BN¹¹⁺ at a bond length of 0.4: from a local energy fitted at a few configurations to a proof

An electron moves around two fixed nuclei on the z axis: A, of charge 7, at z = −0.2, and B, of charge 5, at z = 0.2. Its distances are a from A and b from B. E is the ground-state energy. In atomic units, without the constant Coulomb energy between A and B,
  H = −∇²/2 + V, with V = −7/a − 5/b.
A large variational calculation gives E ≈ −38.1860 (computed), and the continuum starts at 0. The task is to prove a lower bound without a basis set.

The configurations are |a − b| ≤ 0.4 ≤ a + b. Let c = (a² + b² − 0.16)/(2ab), the cosine of the angle between the directions to A and B. The lowest state is unique and has no nodes, so it is a function of a and b. With Δ = ∇²,
  |∇a|² = 1, |∇b|² = 1, ∇a·∇b = c, Δa = 2/a, Δb = 2/b.

The local energy of φ = exp(−S) is
  W = Hφ/φ = V + ΔS/2 − |∇S|²/2.
For any state ψ of this form, integration by parts gives ⟨ψ|H − W|ψ⟩ = ∫|∇ψ − ψ∇φ/φ|²/2 ≥ 0, so E ≥ inf W (Barta's inequality). Here S must be finite inside the region. It may have cusps, but no kink across a surface, which would add a delta function to W. It is easy to choose the coefficients that maximize the lowest W on a sample of configurations, but that proves nothing, since the optimum tends to push W down wherever it is not sampled. So minimize W numerically to find a counterexample, a simple configuration where W is lower, add it to the sample, and optimize again. The coefficients are rounded one at a time, optimizing the rest again. Rounding can lower W a little. The final bound is a round number just below inf W, and its gap to E comes from the printed numbers. Where W can diverge, the constraint is that its leading coefficient is not negative. Limits are for ε → 0⁺.

Take S = αa + βb + γ ln(2.4 − a + b) + δ(a − b)³ + η ln(1 + a² + b²), for which
  ∂S/∂a = α + 3δ(a − b)² + 2ηa/(1 + a² + b²) − γ/(2.4 − a + b),
  ∂S/∂b = β − 3δ(a − b)² + 2ηb/(1 + a² + b²) + γ/(2.4 − a + b),
  ΔS = 2α/a + 6δ(a − b)²/a + 2β/b − 6δ(a − b)²/b + 12δ(a − b) − 12δc(a − b) + 12η/(1 + a² + b²) − 4ηa²/(1 + a² + b²)² − 4ηb²/(1 + a² + b²)² − 8ηabc/(1 + a² + b²)² − 2γ/(a(2.4 − a + b)) + 2γ/(b(2.4 − a + b)) − 2γ/(2.4 − a + b)² + 2γc/(2.4 − a + b)².
The last three terms of S were picked by scanning about 35 simple ones, with constants sized from the variational wave function. That scan already optimized S over all configurations, and proved E ≥ −38.6 with
  S = 21.01a − 13.64b + 38 ln(2.4 − a + b) − 0.9(a − b)³ + 0.65 ln(1 + a² + b²).
Here the coefficients are found again from a sample, and the known optimum's gap to E sets how finely to round, and when to stop.

Begin with a sample of typical configurations, drawn at random from the variational wave function and moved to the nearest points of a coarse grid:
  a = 0.15, b = 0.45 (on the side of A): W ≈ −57.778 + 6.6667α + 2.2222β − 1.7172γ + 0.26667δ + 4.5115η − (0.70711α + 0.34046β − 0.1358γ + 0.098995δ + 0.4233η)² − (0.61975β + 0.22954γ − 0.16733δ + 0.45533η)²
  a = 0.11, b = 0.49 (on the side of A): W ≈ −73.84 + 9.091α + 2.041β − 2.555γ + 2.724δ + 4.352η − (0.7071α + 0.6048β − 0.03681γ + 0.04433δ + 0.5975η)² − (0.3664β + 0.1318γ − 0.1587δ + 0.2867η)²
  a = 0.2, b = 0.6 (on the axis, on the side of A): W ≈ −43.3 + 5α + 1.67β − 1.19γ + 1.6δ + 3.63η − (0.707α + 0.707β + 0.808η)²
  a = 0.15, b = 0.35 (on the side of A): W ≈ −60.952 + 6.6667α + 2.8571β − 1.6343γ − 0.91429δ + 5.0419η − (0.70711α − 0.10102β − 0.31082γ + 0.096975δ + 0.12351η)² − (0.69985β + 0.26917γ − 0.083983δ + 0.42786η)²
  a = 0.21, b = 0.59 (on the side of A): W ≈ −41.81 + 4.762α + 1.695β − 1.111γ + 1.185δ + 3.665η − (0.7071α + 0.6626β − 0.01601γ + 0.01928δ + 0.7749η)² − (0.2469β + 0.08882γ − 0.107δ + 0.2093η)²
  a = 0.31, b = 0.69 (on the side of A): W ≈ −29.83 + 3.226α + 1.449β − 0.6438γ + 0.6865δ + 3.02η − (0.7071α + 0.6813β − 0.009275γ + 0.01117δ + 0.8769η)² − (0.1892β + 0.06806γ − 0.08197δ + 0.1661η)²
  a = 0.17, b = 0.27 (on the side of A): W ≈ −59.69 + 5.882α + 3.704β − 1.133γ − 0.915δ + 5.374η − (0.7071α − 0.4483β − 0.4622γ + 0.03466δ − 0.00151η)² − (0.5468β + 0.2187γ − 0.01641δ + 0.268η)²
  a = 0.35, b = 0.45 (on the side of A): W ≈ −31.11 + 2.857α + 2.222β − 0.3302γ − 0.2667δ + 3.97η − (0.7071α + 0.3704β − 0.1347γ + 0.0101δ + 0.6252η)² − (0.6023β + 0.2409γ − 0.01807δ + 0.4091η)²
  a = 0.35, b = 0.65 (on the side of A): W ≈ −27.69 + 2.857α + 1.538β − 0.5095γ + 0.07912δ + 3.104η − (0.7071α + 0.5983β − 0.04029γ + 0.02937δ + 0.8238η)² − (0.3768β + 0.1396γ − 0.1017δ + 0.3171η)²
  a = 0.55, b = 0.25 (on the side of B): W ≈ −32.7 + 1.82α + 4β + 0.981γ − 0.131δ + 3.78η − (0.707α + 0.527β − 0.0857γ + 0.0486δ + 0.763η)² − (0.471β + 0.224γ − 0.127δ + 0.173η)²
The last four were added one at a time, because the fits to smaller samples gave huge coefficients or lost too much in rounding.

Round 1. The best coefficients for the sample are about η = 7, δ = 3.2, γ = 22.5, β = −11.402 and α = 10.51, and the lowest W in it is then −36.21. That is above the computed E, so W must be lower somewhere else.
A counterexample is a = 0.4 + ε, b = ε (at B), where
  εW → β + γ/2 − 12δ/25 − 5.
With these coefficients that is −6.7, so W → −∞. Add it to the sample.

Round 2. The best coefficients for the sample are about η = 1.6, δ = −0.54, γ = 37.9, β = −14.206 and α = 20.29, and the lowest W in it is then −37.84. That is above the computed E, so W must be lower somewhere else.
A counterexample is a = ε, b = 0.4 + ε (at A), where
  εW → α − 5γ/14 + 0.48δ − 7.
With these coefficients that is −0.50, so W → −∞. Add it to the sample.

Round 3. The best coefficients for the sample are about η = 0.42, δ = −1.2, γ = 35.8, β = −12.84 and α = 20.362, and the lowest W in it is then −38.34.
A counterexample is a = 0.33, b = 0.07 (between A and B, on the side of B), where
  W ≈ −92.6407 + 3.0303α + 14.2857β + 4.82282γ + 0.837403δ + 5.27798η − (0.707107α − 0.707107β − 0.660847γ + 0.286803δ + 0.330127η)².
With these coefficients that is −40.65. Add it to the sample.

Round 4. The best coefficients for the sample are about η = 0.63, δ = −1.04, γ = 39, β = −14.046 and α = 21.428, and the lowest W in it is then −38.48.
A counterexample is a = 0.005, b = 0.405 (on the axis, on the side of A), where
  W ≈ −1412.35 + 200α + 2.46914β − 70.5467γ + 94.8148δ + 4.9063η − (0.707107α + 0.707107β + 0.498112η)².
With these coefficients that is −38.89. Add it to the sample.

Round 5. The best coefficients for the sample are about η = 0.69, δ = −0.95, γ = 38.8, β = −13.99 and α = 21.315, and the lowest W in it is then −38.48.
A counterexample is a = 0.34, b = 0.11 (on the side of B), where
  W ≈ −66.043 + 2.9412α + 9.0909β + 2.5299γ + 0.99995δ + 5.1705η − (0.70711α − 0.30534β − 0.46657γ + 0.16068δ + 0.36682η)² − (0.63778β + 0.29391γ − 0.10122δ + 0.12442η)².
With these coefficients that is −38.65. Add it to the sample.

Round 6. The best coefficients for the sample are about η = 0.74, δ = −0.82, γ = 38.4, β = −13.845 and α = 21.11, and the lowest W in it is then −38.50.
A counterexample is a = 0.05, b = 0.35 (between A and B, on the side of A), where
  W ≈ −154.286 + 20α + 2.85714β − 6.62355γ + 1.02857δ + 5.19111η − (0.707107α − 0.707107β − 0.523783γ + 0.381838δ − 0.377124η)².
With these coefficients that is −39.08. Add it to the sample.

Round 7. The best coefficients for the sample are about η = 0.687, δ = −0.89, γ = 38.2, β = −13.736 and α = 21.072, and the lowest W in it is then −38.52.
A counterexample is a = 0.4, b = 0.6 (on the side of A), where
  W ≈ −25.833 + 2.5α + 1.6667β − 0.3575γ − 0.2δ + 3.1856η − (0.70711α + 0.53033β − 0.067991γ + 0.021213δ + 0.79084η)² − (0.46771β + 0.17989γ − 0.056125δ + 0.36924η)².
With these coefficients that is −38.62. Add it to the sample.

Round 8. The best coefficients for the sample are about η = 0.66, δ = −0.85, γ = 37.5, β = −13.448 and α = 20.803, and the lowest W in it is then −38.54.
A counterexample is a = 0.06, b = 0.39 (on the side of A), where
  W ≈ −129.49 + 16.667α + 2.5641β − 5.3123γ + 2.4454δ + 4.965η − (0.70711α − 0.064969β − 0.28281γ + 0.25224δ + 0.029572η)² − (0.70412β + 0.25792γ − 0.23003δ + 0.47522η)².
With these coefficients that is −38.65. Add it to the sample.

Round 9. The best coefficients for the sample are about η = 0.64, δ = −0.9, γ = 38, β = −13.635 and α = 21.015, and the lowest W in it is then −38.55.
A counterexample is a = 0.1, b = 0.4 (on the side of A), where
  W ≈ −82.5 + 10α + 2.5β − 2.8978γ + 0.45δ + 4.8652η − (0.70711α + 0.088388β − 0.22915γ + 0.16705δ + 0.18131η)² − (0.70156β + 0.25984γ − 0.18942δ + 0.4797η)².
With these coefficients that is −38.59. Add it to the sample.

Round 10. The best coefficients for the sample are about η = 0.62, δ = −0.93, γ = 38, β = −13.624 and α = 21.032, and the lowest W in it is then −38.56.
A counterexample is a = 0.38, b = 0.14 (on the side of B), where
  W ≈ −54.135 + 2.6316α + 7.1429β + 1.8823γ + 0.60632δ + 4.9066η − (0.70711α + 0.026583β − 0.31506γ + 0.11759δ + 0.46808η)² − (0.70661β + 0.32713γ − 0.1221δ + 0.16997η)².
With these coefficients that is −38.63. Add it to the sample.

Round 11. The best coefficients for the sample are about η = 0.66, δ = −0.96, γ = 39, β = −14.044 and α = 21.403, and the lowest W in it is then −38.58.
No configuration is much lower now. With S = 21.403a − 14.044b + 39 ln(2.4 − a + b) − 0.96(a − b)³ + 0.66 ln(1 + a² + b²), the inequality W ≥ −38.62, with its denominators cleared, was verified rigorously for all configurations by Bernstein subdivision. That proves E ≥ −38.62, which leaves a gap of 0.43 to the computed E. This bound is worse than the −38.6 that the scan had already proved. Without rounding, the lowest W in the sample could reach −38.58 (computed). So no coefficients can give more than about that, and the rest of the gap needs more terms.